Three strictly correlated electrons in a row of three model atoms

On a continuous line, the density ρ is a sum of normalized peaks, with weights 0.9 for exp(−2|x|), 1.1 for exp(−|x − 3|) and 1 for exp(−3|x − 5|). Pairs at distance d repel with w = exp(−d/4). V is the least mean repulsion of any plan, a joint distribution of the three positions with density ρ.

Bounds on the repulsion are rounded outwards (lower ones down, upper ones up), but the terms of a sum to the nearest. Gaps come from the printed numbers.

Let N(x) be the mean number to the left of x. For falling, convex w, Seidl's plan is optimal (Colombo, De Pascale and Di Marino): draw t uniformly from (0, 1), and put the electrons where N(x) = t, t + 1 and t + 2. It keeps the count in every interval as steady as whole numbers allow. Here the electrons' territories meet at x = 1.50 and 4.52.

To bound its energy, cut t into K equal slices. Since w is convex, a pair's mean repulsion in a slice is at least w at its mean distance (Jensen), and at most the chord of w there, drawn across all distances that the positions' ranges allow (w at the least, if they are unbounded). For K = 5, with the chords from unrounded positions:
t | ranges of the positions | mean positions | repulsion ≥ | ≤
0 to 0.2 | −∞ to −0.45, 1.50 to 2.41, 4.52 to 4.82 | −0.99, 2.00, 4.69 | 0.4735 + 0.2417 + 0.5104 ≥ 1.225 | 1.420
0.2 to 0.4 | −0.45 to −0.09, 2.41 to 2.91, 4.82 to 4.98 | −0.250, 2.676, 4.907 | 0.4812 + 0.2755 + 0.5725 ≥ 1.329 | 1.335
0.4 to 0.6 | −0.09 to 0.15, 2.91 to 3.31, 4.98 to 5.13 | 0.027, 3.099, 5.053 | 0.4639 + 0.2846 + 0.6135 ≥ 1.362 | 1.366
0.6 to 0.8 | 0.15 to 0.56, 3.31 to 3.92, 5.13 to 5.40 | 0.33, 3.59, 5.25 | 0.4426 + 0.2923 + 0.6603 ≥ 1.395 | 1.405
0.8 to 1 | 0.56 to 1.50, 3.92 to 4.52, 5.40 to ∞ | 0.97, 4.25, 5.90 | 0.44043 + 0.29156 + 0.66199 ≥ 1.393 | 1.629

Averaging over the slices, with the last upper bound standing for V in gap/V:
K | V ≥ | V ≤ | gap/V | time
1 | 1.33 | 2.47 | 85% | 0.01 s
2 | 1.34 | 1.68 | 25% | 0.01 s
5 | 1.3408 | 1.4310 | 6.7% | 0.02 s
20 | 1.3423 | 1.3580 | 1.2% | 0.07 s
100 | 1.34311 | 1.34578 | 0.20% | 0.4 s
500 | 1.34330 | 1.34373 | 0.032% | 2 s

The dual certificate is the Kantorovich potential u, whose slope at x is the leftward force from the other electrons when one is at x. With u(−∞) = 0, uncertified and from unrounded positions:
x | ρ | N(x) | the others | u′ | u
−2 | 0.020 | 0.012 | 1.6, 4.5 | 0.15 | 0.61
−1.5 | 0.051 | 0.029 | 1.7, 4.6 | 0.17 | 0.69
−1 | 0.13 | 0.071 | 1.9, 4.7 | 0.18 | 0.78
−0.5 | 0.35 | 0.182 | 2.3, 4.8 | 0.19 | 0.87
0 | 0.93 | 0.477 | 3.1, 5.0 | 0.19 | 0.97
0.5 | 0.38 | 0.780 | 3.8, 5.4 | 0.18 | 1.06
1 | 0.20 | 0.914 | 4.3, 5.8 | 0.19 | 1.15
1.5 | 0.17 | 1.000 | −4.6, 4.5 | 0.06 | 1.24
2 | 0.22 | 1.094 | −0.8, 4.7 | 0.01 | 1.25
2.5 | 0.34 | 1.231 | −0.4, 4.8 | 0.02 | 1.25
3 | 0.56 | 1.450 | 0.0, 5.0 | 0.03 | 1.26
3.5 | 0.35 | 1.672 | 0.3, 5.2 | 0.05 | 1.29
4 | 0.28 | 1.822 | 0.6, 5.4 | 0.07 | 1.32
4.5 | 0.46 | 1.989 | 1.4, 7.0 | 0.02 | 1.35
5 | 1.6 | 2.426 | −0.1, 3.0 | −0.22 | 1.25
5.5 | 0.38 | 2.843 | 0.7, 4.1 | −0.25 | 1.13
6 | 0.10 | 2.948 | 1.2, 4.4 | −0.24 | 1.01
6.5 | 0.033 | 2.978 | 1.4, 4.5 | −0.22 | 0.89
7 | 0.014 | 2.989 | 1.4, 4.5 | −0.20 | 0.79

Moving the peaks, with their shapes fixed (K = 200):
centres | V ≥ | V ≤
0, 1.5, 2.5 | 1.8382 | 1.8397
0, 2.25, 3.75 | 1.5759 | 1.5773
0, 4.5, 7.5 | 0.97367 | 0.97462
0, 6, 10 | 0.71134 | 0.71201